Casimir bounds for Ni₃Mn₂ as an edge-capped cubane

Sites 1, 2 are Mn²⁺ (s = 5/2); sites 3, 4, 5 are Ni²⁺ (s = 1). H = Σ J Sᵢ·Sⱼ over 8 bonds (model values, cm⁻¹):
J = 12 on 1–5, 2–5
J = 8 on 3–4
J = 4 on 1–3, 1–4, 2–3, 2–4
J = 3 on 1–2
Bound E₀, the lowest of its 972 energies, by splitting H into solvable pieces.

Bounds are rounded outwards (lower ones down, upper ones up). Gaps come from the printed bounds.

If H is a sum of pieces, E₀ is at least the sum of their lowest eigenvalues. S(A) sums the spins on the sites A, so S(A)² = Σ s(s+1) + 2Σ Sᵢ·Sⱼ. Two such spins of sizes a and b, coupled to c (written a ⊗ b → c), have S(A)·S(B) = [c(c+1) − a(a+1) − b(b+1)]/2. Images are under the 4 symmetries generated by (3 4) and (1 2).

Minimizing each bond, E₀ ≥ −3×(5/2)×(5/2 + 1) − 4×4×1×(5/2 + 1) − 2×12×1×(5/2 + 1) − 8×1×(1 + 1) = −182.25. That would need S₁·S(2,3,4,5) = −8.75 − 3×3.5 = −19.25, below its minimum −16.25.

A star is a site with some of its neighbours. A linear program shares the couplings among stars:
  4 S₃·S(1,2,4) ≥ −4×1×(6 + 1) = −28; likewise S₄·S(1,2,3)
  1.5 S₁·S(2,5) ≥ −1.5×(5/2)×(7/2 + 1) = −16.875; likewise S₂·S(1,5)
  10.5 S₅·S(1,2) ≥ −10.5×1×(5 + 1) = −63
Pairs in several pieces get their full J: 2×1.5 = 3 on 1–2; 10.5 + 1.5 = 12 on 1–5; 2×4 = 8 on 3–4 (and pairs equivalent by symmetry). So E₀ ≥ −2×28 − 2×16.875 − 63 = −152.75. No weights do better: ⟨Sᵢ·Sⱼ⟩ = −8.25 on 1–2; −2.5 on 1–3, 1–4, 2–3, 2–4; −3 on 1–5, 2–5; −2 on 3–4 obeys all such inequalities at this energy. But it makes S(1,2,3,4)² = 21.5 + 2×(−8.25 − 4×2.5 − 2) = −19, below its minimum 0.

Adding triangles and tetrahedra:
  1.5 S(1,2,3,4)² ≥ 0
  0.5 S(1,3,4)² ≥ 0.5×(1/2)×(3/2) = 0.375; likewise S(2,3,4)²
  12 S₅·S(1,2) ≥ −12×1×(5 + 1) = −72
  3 S₃·S₄ ≥ −3×1×(1 + 1) = −6
Pairs in several pieces get their full J: 3 + 1 = 4 on 1–3; 2×3 + 2×1 = 8 on 3–4 (and pairs equivalent by symmetry). Subtract the squares' s(s+1) terms, 4×8.75 + 5×2 = 45. So E₀ ≥ 2×0.375 − 72 − 6 − 45 = −122.25. Bicliques such as S(1,2)·S(3,4,5) gain nothing.

S(A)², S(B)² and S(A)·S(B) commute, so mixed pieces are solvable too, bonded or not:
  4 S(1,2)·S(3,4) + 0.5 S(1,2)² + 4 S(3,4)² is least at 5 ⊗ 2 → 3: 4×(−12) + 0.5×30 + 4×6 = −9
  12 S₅·S(1,2) + S(1,2)² is least at 1 ⊗ 5 → 4: 12×(−6) + 30 = −42
Pairs in several pieces get their full J: 2 + 1 = 3 on 1–2. Subtract the squares' s(s+1) terms, 3×8.75 + 8×2 = 42.25. So E₀ ≥ −9 − 42 − 42.25 = −93.25.

Any state's mean energy bounds E₀ from above. A collinear state with 3, 4, 5 down frustrates 1–2, 3–4 and gives −2×30 − 4×10 + 8 + 18.75 = −73.25. In a coupled state Sᵢ acts as gᵢS(A) (projection theorem), with g = 1 at first. Joining A to B adds the energy K times the product S(A)·S(B), where K = Σ J gᵢgⱼ over the bonds between them:
  Align S(1,2) to 5: g = 1/2, inner bonds 3×6.25 = 18.75.
  Align S(3,4,5) to 3: g = 1/3, inner bonds 8×1 = 8.
  S(1,2) with S(3,4,5), 5 ⊗ 3 → 2: product (6 − 30 − 12)/2 = −18, K = 4×4×(1/3)×(1/2) + 2×12×(1/3)×(1/2) = 20/3, energy −120.
So E₀ ≤ 18.75 + 8 − 120 = −93.25, with S = 2.

method | certified E₀ | relative gap to −93.250
8 bonds | ≥ −182.250 | 95.4%
+ 31 stars | ≥ −152.750 | 64%
+ 6 triangles and tetrahedra | ≥ −122.250 | 31%
+ 6 bicliques | ≥ −122.250 | 31%
2 pieces as above | ≥ −93.250 | 0
SDP, ⟨O†O⟩ ≥ 0 for O linear in the spins (5 moments, <0.1 s) | ≥ −125.083 | 34%
SDP, O quadratic (27 moments, <0.1 s) | ≥ −93.2501 | <0.001%
collinear | ≤ −73.250 | 21%
coupled | ≤ −93.250 | 0

The bounds meet: E₀ = −93.25 cm⁻¹ exactly, and the coupled state minimizes every piece of the last split at once.